The low levels of He₂H₃⁶⁺ as an evenly spaced chain

Nuclei 1–5, of charges 1, 1, 1, 2, 2, are fixed on the z axis at 0, 0.6, 1.2, 1.8 and 2.4. An electron in ℝ³, at distances r₁, …, r₅ from them, has H = −½Δ − 1/r₁ − 1/r₂ − 1/r₃ − 2/r₄ − 2/r₅ in atomic units. Which levels lie below −2.42, and in what order?

Bounds are rounded outwards (lower ones down, upper ones up). Gaps come from the printed bounds.

The point group is C∞v, and no two sites are equivalent. Sectors with axial angular momentum 0, 1, 2 are σ, π, δ; π is 2-fold. The second level of σ is called 2σ. One s orbital on each of the 5 sites spans 5×σ, and the 15 p orbitals span 5×σ and 5×π.

The table gives the distances Rᵢⱼ and, from their unrounded values, the potential of the other charges Zⱼ and ⟨H⟩ (rounded up) in each nucleus's own 1s orbital.
site | to 1 | to 2 | to 3 | to 4 | to 5 | Σ Zⱼ/Rᵢⱼ | 1s energy
1 | 0 | 0.6 | 1.2 | 1.8 | 2.4 | 4.44 | −3.86
2 | 0.6 | 0 | 0.6 | 1.2 | 1.8 | 6.11 | −4.58
3 | 1.2 | 0.6 | 0 | 0.6 | 1.2 | 7.50 | −5.09
4 | 1.8 | 1.2 | 0.6 | 0 | 0.6 | 6.39 | −7.36
5 | 2.4 | 1.8 | 1.2 | 0.6 | 0 | 5.14 | −6.44

By Birman–Schwinger, the levels below −(2.2)²/2 are as many as the eigenvalues above 2.2 of Σ ZᵢPᵢₙ/n, where Zᵢ is site i's charge and Pᵢₙ projects on its shell n of Sturmians (hydrogen orbitals with exponent 2.2) in the inner product of −½Δ + 2.42. Past shell N, replacing 1/n by 0 can only lower that count, and by 1/(N+1) only raise it. The larger count is finite once 7/(N+1) < 2.2, from N = 3 on. Interval arithmetic gives these numbers of levels in each sector, and of states in all:
N | σ | π | others | states | time
2 | ≥2 | ≥0 | ≥0 | ≥2 | 10 ms
3 | 3–6 | 1–2 | 0 | 5–10 | 30 ms
4 | 4–5 | 1–2 | 0 | 6–9 | 40 ms
6 | 5 | 2 | 0 | 9 | 50 ms
Once angular momentum 3 has no level, the centrifugal term empties all higher ones. So exactly 9 states, not counting spin, lie below −2.42.

Moving the exponent from 2.2 until a count changes encloses each level E.
level | N=4 (0.2 s) | N=8 (0.3 s) | N=20 (4.7 s) | functions | last gap/(−E)
1σ | [−8.16, −7.51] | [−8.002, −7.930] | [−7.9817, −7.9765] | 1050 | 0.07%
2σ | [−5.77, −5.15] | [−5.615, −5.550] | [−5.5967, −5.5925] | 1050 | 0.08%
3σ | [−4.30, −3.33] | [−4.05, −3.94] | [−4.0184, −4.0117] | 1050 | 0.2%
4σ | [−3.20, −2.63] | [−3.021, −2.948] | [−2.9990, −2.9948] | 1050 | 0.1%
5σ | [−2.76, −2.05] | [−2.575, −2.521] | [−2.5606, −2.5583] | 1050 | 0.09%
1π | [−3.87, −3.62] | [−3.822, −3.806] | [−3.81870, −3.81839] | 950 | 0.008%
2π | [−2.70, −2.26] | [−2.620, −2.597] | [−2.61490, −2.61447] | 950 | 0.02%
Of 10 pairs of levels in different sectors, these columns order 7, 10 and 10. N = 20 proves 1σ < 2σ < 3σ < 1π < 4σ < 2π < 5σ.

The first excitation, to 2σ, costs between 2.37 and 2.39.

With all lengths times 2, N = 20 gives 1σ in [−5.324, −5.310], 2σ in [−4.118, −4.098], 3σ in [−3.428, −3.415], 1π in [−2.77817, −2.77730], 4σ in [−2.6449, −2.6352], 2π in [−2.14834, −2.14740] and 5σ in [−2.2148, −2.2070]. So on the way 2π crosses 5σ.